H₄³⁺ as a kite, lowest π state: a lower bound from the local energy of a combination of Slater functions

An electron moves around these fixed nuclei, with positions (x, y, z) in bohr:
  1: charge 1 at (7.35, 0, 0)
  2: charge 1 at (−5.25, 0, 0)
  3: charge 1 at (−1.05, 4.2, 0)
  4: charge 1 at (−1.05, −4.2, 0)
E is the lowest level that is odd in z. In atomic units, without the constant repulsion between the nuclei, H = −∇²/2 + V, where V is the sum over the nuclei of −(charge)/(distance from the nucleus). The lowest such state is χ = z times a positive function, as it has no nodes beyond those that its symmetry forces. Since ∇²χ = 0, ∇²(χf) = χΔf, where Δf = ∇²f + 2∇χ·∇f/χ.
A variational calculation with many Gaussians gives E ≈ −0.5473 (computed). The task is to prove a lower bound without a basis set.

Terms that are alike share a coefficient, and are written as sums:
  Σ is over all the nuclei
  Σ_A is over nucleus 1
  Σ_B is over nucleus 2
  Σ_C is over nuclei 3 and 4
  Σ_K is over the pairs (2, 3) and (2, 4), 5.9 apart
  Σ_L is over the pair (3, 4), 8.4 apart
  Σ_M is over the pairs (1, 3) and (1, 4), 9.4 apart
  Σ_N is over the pair (1, 2), 13 apart
  Σ_T is over the triple (2, 3, 4)
Inside a sum, a, b and d are the electron's distances from the first, second and third nucleus. So |∇a| = 1 and Δa = 4/a, and c = ∇a·∇b is the cosine of the angle between the directions to the two nuclei. Also r² = x² + y² + z².

For a positive function P, which may have cusps but no kink across a surface, the local energy of φ = χP is
  W = Hφ/φ = V − ΔP/(2P).
For any state ψ of this symmetry, integration by parts gives ⟨ψ|H − W|ψ⟩ = ∫|∇ψ − ψ∇φ/φ|²/2 ≥ 0, so E ≥ inf W (Barta's inequality). If P is a linear combination of fixed functions, W ≥ a given bound is one linear constraint on the coefficients for each point, so the best bound comes from linear programs, and needs no integrals. Only a few constraints are active. Adding a multiple of f to P changes W at the rate ((V − W)f − Δf/2)/P. The sum of these rates, weighted by the active constraints' Lagrange multipliers, is the rate at which the best bound starts to change, so it gives the coefficient's sign. The exception is an f that outgrows P far away, as a negative coefficient would then make P negative. Limits are for ε → 0⁺. Where W diverges, the constraint is that its leading coefficient is not negative, and the rates are those of that coefficient. The rates use the printed coefficients. Multipliers and optimized values are only computed. The multipliers add up to 1, apart from those where W diverges, and negligible ones are left out. “Proved” means that P > 0 and W ≥ the bound were verified for all configurations by interval arithmetic on boxes, with 1/r as a coordinate far away, and with each pole bounded through its coefficient. Proved bounds are rounded down, and the gaps and their percentages come from the bounds and E as printed.

Far away, W tends to −k²/2 if P falls off as exp(−kr), so the bound can only approach E if k ≤ √(−2E) ≈ 1.05. Start with equal orbitals on all the nuclei, P = Σ(exp(−0.91a)). At a nucleus, W has a pole with coefficient 1.82/P minus the charge. For one nucleus of each kind:
  nucleus 1: P ≈ 1.000, coefficient 0.820
  nucleus 2: P ≈ 1.009, coefficient 0.804
  nucleus 3: P ≈ 1.005, coefficient 0.811
No pole is negative, and E ≥ −0.82 is proved, which leaves a gap of 0.27 to the computed E. W is lowest at (−1.2, 0, 0), 4.1 from nucleus 2, which is constraint (1).

Each new term comes from a scan of simple ones, with exponents and constants sized from the variational calculation. Every candidate in turn is added, with all the coefficients roughly optimized, and is set aside if that fails or makes them very large. One of the rest is picked by how close its bound comes to the computed E, with a penalty for a long formula. The other candidates shown are sampled afterwards, favouring those that gain, but leaving out any that beat it or nearly tie. Pairs of the candidates shown are tried too, though some may be skipped. A pair is kept only if it looks clearly better than those tried that include the term picked and have no tiny coefficient. The search also tries dropping a term that it added earlier. These tries are reported only when they are adopted.

Round 1. About 130 candidates are tried for a term βf, including these:
  f = Σ_C(exp(−0.91a)/(10 + a)), Δf = Σ_C((−3.64/(a(10 + a)) + 0.8281/(10 + a) − 4/(a(10 + a)²) + 1.82/(10 + a)² + 2/(10 + a)³) exp(−0.91a)).
  f = Σ_T((a + b + d) exp(−0.31a − 0.31b − 0.31d)).
  f = Σ_N(a² exp(−0.91b)), Δf = Σ_N((10 − 3.64a²/b + 0.8281a² − 3.64ac) exp(−0.91b)). It outgrows P far away, so β ≥ 0.
  f = Σ_L(ab exp(−0.75a − 0.75b)), Δf = Σ_L((4a/b + 4b/a − 1.5a(3 + c) − 1.5b(3 + c) + 2c + 1.125ab(1 + c)) exp(−0.75a − 0.75b)).
  f = Σ_A(a exp(−0.91a)), Δf = Σ_A((4/a − 5.46 + 0.8281a) exp(−0.91a)). It outgrows P far away, so β ≥ 0.
  f = Σ_N(exp(−0.182a − 0.728b)), Δf = Σ_N((−0.728/a − 2.912/b + 0.033124(17 + 8c)) exp(−0.182a − 0.728b)).
  f = Σ_K(exp(−0.728a − 0.182b)), Δf = Σ_K((−2.912/a − 0.728/b + 0.033124(17 + 8c)) exp(−0.728a − 0.182b)).
With all the coefficients optimized again:
  f | rate at (1) | best β | bound
  Σ_C(exp(−0.91a)/(10 + a)) | −0.0018 | −8.0 | −0.796
  Σ_T((a + b + d) exp(−0.31a − 0.31b − 0.31d)) | 1.1 | 1.9 | −0.672
  Σ_N(a² exp(−0.91b)) | −7.1 | no gain (meaning under about 1% of what is left to gain)
  Σ_L(ab exp(−0.75a − 0.75b)) | 0.24 | 3.3 | −0.688
  Σ_A(a exp(−0.91a)) | −0.0075 | no gain
  Σ_N(exp(−0.182a − 0.728b)) | 0.037 | 13 | −0.689
  Σ_K(exp(−0.728a − 0.182b)) | 0.10 | 0.92 | −0.787
Keep Σ_T((a + b + d) exp(−0.31a − 0.31b − 0.31d)), so that P = Σ(exp(−0.91a)) + β Σ_T((a + b + d) exp(−0.31a − 0.31b − 0.31d)).
With β = 2, E ≥ −0.673 is proved, which leaves a gap of 0.13.
At the optimum, the active constraint is:
  (1) (3.5, 0, 0), 3.9 from nucleus 1: multiplier 1

Round 2. About 130 candidates are tried for a term γf, including these:
  f = Σ_K(a exp(−0.91b)), Δf = Σ_K((4/a − 3.64a/b + 0.8281a − 1.82c) exp(−0.91b)). It outgrows P far away, so γ ≥ 0.
  f = Σ_M(exp(−0.455a − 0.455b)/(a + b)), Δf = Σ_M((−1.82/(a(a + b)) − 1.82/(b(a + b)) + 0.41405(1 + c)/(a + b) − 4/(a(a + b)²) − 4/(b(a + b)²) + 1.82(1 + c)/(a + b)² + 4(1 + c)/(a + b)³) exp(−0.455a − 0.455b)).
  f = Σ_K((a + b) exp(−0.455a − 0.455b)), Δf = Σ_K((4/a − 1.82(a + b)/a + 4/b − 1.82(a + b)/b − 1.82(1 + c) + 0.41405(1 + c)(a + b)) exp(−0.455a − 0.455b)). It outgrows P far away, so γ ≥ 0.
  f = Σ_N(exp(−0.455a − 0.455b)/(a + b)), Δf = Σ_N((−1.82/(a(a + b)) − 1.82/(b(a + b)) + 0.41405(1 + c)/(a + b) − 4/(a(a + b)²) − 4/(b(a + b)²) + 1.82(1 + c)/(a + b)² + 4(1 + c)/(a + b)³) exp(−0.455a − 0.455b)).
With all the coefficients optimized again:
  f | rate at (1) | best γ | bound
  Σ_K(a exp(−0.91b)) | −0.060 | no gain
  Σ_M(exp(−0.455a − 0.455b)/(a + b)) | 0.0076 | 13 | −0.604
  Σ_K((a + b) exp(−0.455a − 0.455b)) | −0.022 | no gain
  Σ_N(exp(−0.455a − 0.455b)/(a + b)) | 0.00098 | 380 | −0.601
Keep Σ_N(exp(−0.455a − 0.455b)/(a + b)), so that P = Σ(exp(−0.91a)) + β Σ_T((a + b + d) exp(−0.31a − 0.31b − 0.31d)) + γ Σ_N(exp(−0.455a − 0.455b)/(a + b)).
With γ = 400 and β = 2, E ≥ −0.603 is proved, which leaves a gap of 0.056.
At the optimum, the active constraints are:
  (1) (−2.5, 2.6, 0), 2.2 from nucleus 3: multiplier 0.6
  (2) (2.5, 3.9, 0), 3.6 from nucleus 3: multiplier 0.4

Round 3. So far k = 0.91. Try other values in P = Σ(exp(−ka)) + β Σ_T((a + b + d) exp(−ka/3 − kb/3 − kd/3)) + γ Σ_N(exp(−0.5ka − 0.5kb)/(a + b)), with k/3 rounded up to two digits, optimizing the coefficients for each:
  k = 0.75: −0.669
  k = 0.83: −0.634
  k = 0.91: −0.601
  k = 0.98: −0.609
  k = 1: −0.620
So k stays at 0.91.

Round 4. About 130 candidates are tried for a term δf, including these:
  f = Σ_K(ab exp(−0.75a − 0.75b)), Δf = Σ_K((4a/b + 4b/a − 1.5a(3 + c) − 1.5b(3 + c) + 2c + 1.125ab(1 + c)) exp(−0.75a − 0.75b)).
  f = Σ_N(a² exp(−0.91b)). It outgrows P far away, so δ ≥ 0.
  f = Σ_C(a² exp(−1.5a)), Δf = Σ_C((10 − 12a + 2.25a²) exp(−1.5a)).
  f = Σ_B(a² exp(−1.5a)), Δf = Σ_B((10 − 12a + 2.25a²) exp(−1.5a)).
  f = z² exp(−1.5√(30 + r²)), Δf = (6 + 2.25r²z²/(30 + r²) + 1.5r²z²/((30 + r²)√(30 + r²)) − 13.5z²/√(30 + r²)) exp(−1.5√(30 + r²)).
  f = Σ_N(b² exp(−0.91a)), Δf = Σ_N((10 − 3.64b²/a + 0.8281b² − 3.64bc) exp(−0.91a)). It outgrows P far away, so δ ≥ 0.
  f = Σ_M(b exp(−0.91a)), Δf = Σ_M((4/b − 3.64b/a + 0.8281b − 1.82c) exp(−0.91a)). It outgrows P far away, so δ ≥ 0.
With all the coefficients optimized again:
  f | rates at (1), (2) | weighted sum | best δ | bound
  Σ_K(ab exp(−0.75a − 0.75b)) | 0.033, −0.0048 | 0.018 | 0.87 | −0.591
  Σ_N(a² exp(−0.91b)) | −2.1, −0.056 | −1.3 | no gain
  Σ_C(a² exp(−1.5a)) | 0.055, 0.042 | 0.050 | 0.23 | −0.595
  Σ_B(a² exp(−1.5a)) | −0.018, −0.00071 | −0.011 | −0.13 | −0.600
  z² exp(−1.5√(30 + r²)) | −0.00023, −0.00047 | −0.00033 | −38 | −0.592
  Σ_N(b² exp(−0.91a)) | −0.0023, −0.67 | −0.27 | no gain
  Σ_M(b exp(−0.91a)) | −0.00079, −0.094 | −0.038 | no gain
Keep Σ_K(ab exp(−0.75a − 0.75b)), so that P = Σ(exp(−0.91a)) + β Σ_T((a + b + d) exp(−0.31a − 0.31b − 0.31d)) + γ Σ_N(exp(−0.455a − 0.455b)/(a + b)) + δ Σ_K(ab exp(−0.75a − 0.75b)).
With δ = 0.8, γ = 500 and β = 0.8, E ≥ −0.591 is proved, which leaves a gap of 0.044.
At the optimum, the active constraints are:
  (1) (−0.2, 1.96, 0), 2.4 from nucleus 3: multiplier 0.76
  (2) (3, 4.6, 0), 4.1 from nucleus 3: multiplier 0.24

Round 5. About 130 candidates are tried for a term ηf, including these:
  f = Σ_M(exp(−0.182a − 0.728b)), Δf = Σ_M((−0.728/a − 2.912/b + 0.033124(17 + 8c)) exp(−0.182a − 0.728b)).
  f = Σ_A(a exp(−0.91a)). It outgrows P far away, so η ≥ 0.
  f = Σ_L(exp(−0.75a − 0.75b)), Δf = Σ_L((−3/a − 3/b + 1.125 + 1.125c) exp(−0.75a − 0.75b)).
  f = Σ_L(exp(−0.728a − 0.182b) + exp(−0.182a − 0.728b)), Δf = Σ_L((−2.912/a − 0.728/b + 0.033124(17 + 8c)) exp(−0.728a − 0.182b) + (−0.728/a − 2.912/b + 0.033124(17 + 8c)) exp(−0.182a − 0.728b)).
  f = Σ_L((a² − b²) exp(−1.5a) + (b² − a²) exp(−1.5b)), Δf = Σ_L((−12a + 6b²/a + 2.25a² − 2.25b² + 6bc) exp(−1.5a) + (6a²/b − 12b − 2.25a² + 6ac + 2.25b²) exp(−1.5b)).
  f = y² exp(−0.91√(30 + r²))/(30 + r²), Δf = (2/(30 + r²) − 8.19y²/((30 + r²)√(30 + r²)) − 18y²/(30 + r²)² + 0.8281r²y²/(30 + r²)² + 4.55r²y²/((30 + r²)²√(30 + r²)) + 8r²y²/(30 + r²)³) exp(−0.91√(30 + r²)).
With all the coefficients optimized again:
  f | rates at (1), (2) | weighted sum | best η | bound
  Σ_M(exp(−0.182a − 0.728b)) | 0.014, 0.046 | 0.022 | 3.0 | −0.574
  Σ_A(a exp(−0.91a)) | −0.0065, −0.016 | −0.0088 | no gain
  Σ_L(exp(−0.75a − 0.75b)) | 0.0020, −0.00017 | 0.0015 | 7.2 | −0.585
  Σ_L(exp(−0.728a − 0.182b) + exp(−0.182a − 0.728b)) | 0.027, 0.0025 | 0.021 | 2.7 | −0.579
  Σ_L((a² − b²) exp(−1.5a) + (b² − a²) exp(−1.5b)) | 2.0, 0.97 | 1.8 | 0.0044 | −0.582
  y² exp(−0.91√(30 + r²))/(30 + r²) | 0.00043, 0.00099 | 0.00056 | 36 | −0.576
Some of their pairs, including the one that looked best, as ηf + ζg:
  f | g | best η, ζ | bound
  Σ_M(exp(−0.182a − 0.728b)) | y² exp(−0.91√(30 + r²))/(30 + r²) | 1.8, 29 | −0.571
  Σ_M(exp(−0.182a − 0.728b)) | Σ_L(exp(−0.728a − 0.182b) + exp(−0.182a − 0.728b)) | 1.1, 1.2 | −0.568
  Σ_L(exp(−0.75a − 0.75b)) | y² exp(−0.91√(30 + r²))/(30 + r²) | 26, 48 | −0.563
  Σ_L(exp(−0.75a − 0.75b)) | Σ_L((a² − b²) exp(−1.5a) + (b² − a²) exp(−1.5b)) | 6.0, 0.0045 | −0.579
Keep Σ_L(exp(−0.75a − 0.75b)) and y² exp(−0.91√(30 + r²))/(30 + r²), so that P = Σ(exp(−0.91a)) + β Σ_T((a + b + d) exp(−0.31a − 0.31b − 0.31d)) + γ Σ_N(exp(−0.455a − 0.455b)/(a + b)) + δ Σ_K(ab exp(−0.75a − 0.75b)) + η Σ_L(exp(−0.75a − 0.75b)) + ζy² exp(−0.91√(30 + r²))/(30 + r²).
With ζ = 50, η = 30, δ = 1, γ = 610 and β = 1.04, E ≥ −0.563 is proved, which leaves a gap of 0.016.

In all, P = Σ(exp(−0.91a)) + 1.04 Σ_T((a + b + d) exp(−0.31a − 0.31b − 0.31d)) + 610 Σ_N(exp(−0.455a − 0.455b)/(a + b)) + Σ_K(ab exp(−0.75a − 0.75b)) + 30 Σ_L(exp(−0.75a − 0.75b)) + 50y² exp(−0.91√(30 + r²))/(30 + r²)
gives E ≥ −0.563. The gap is 2.9% of the binding energy, −E.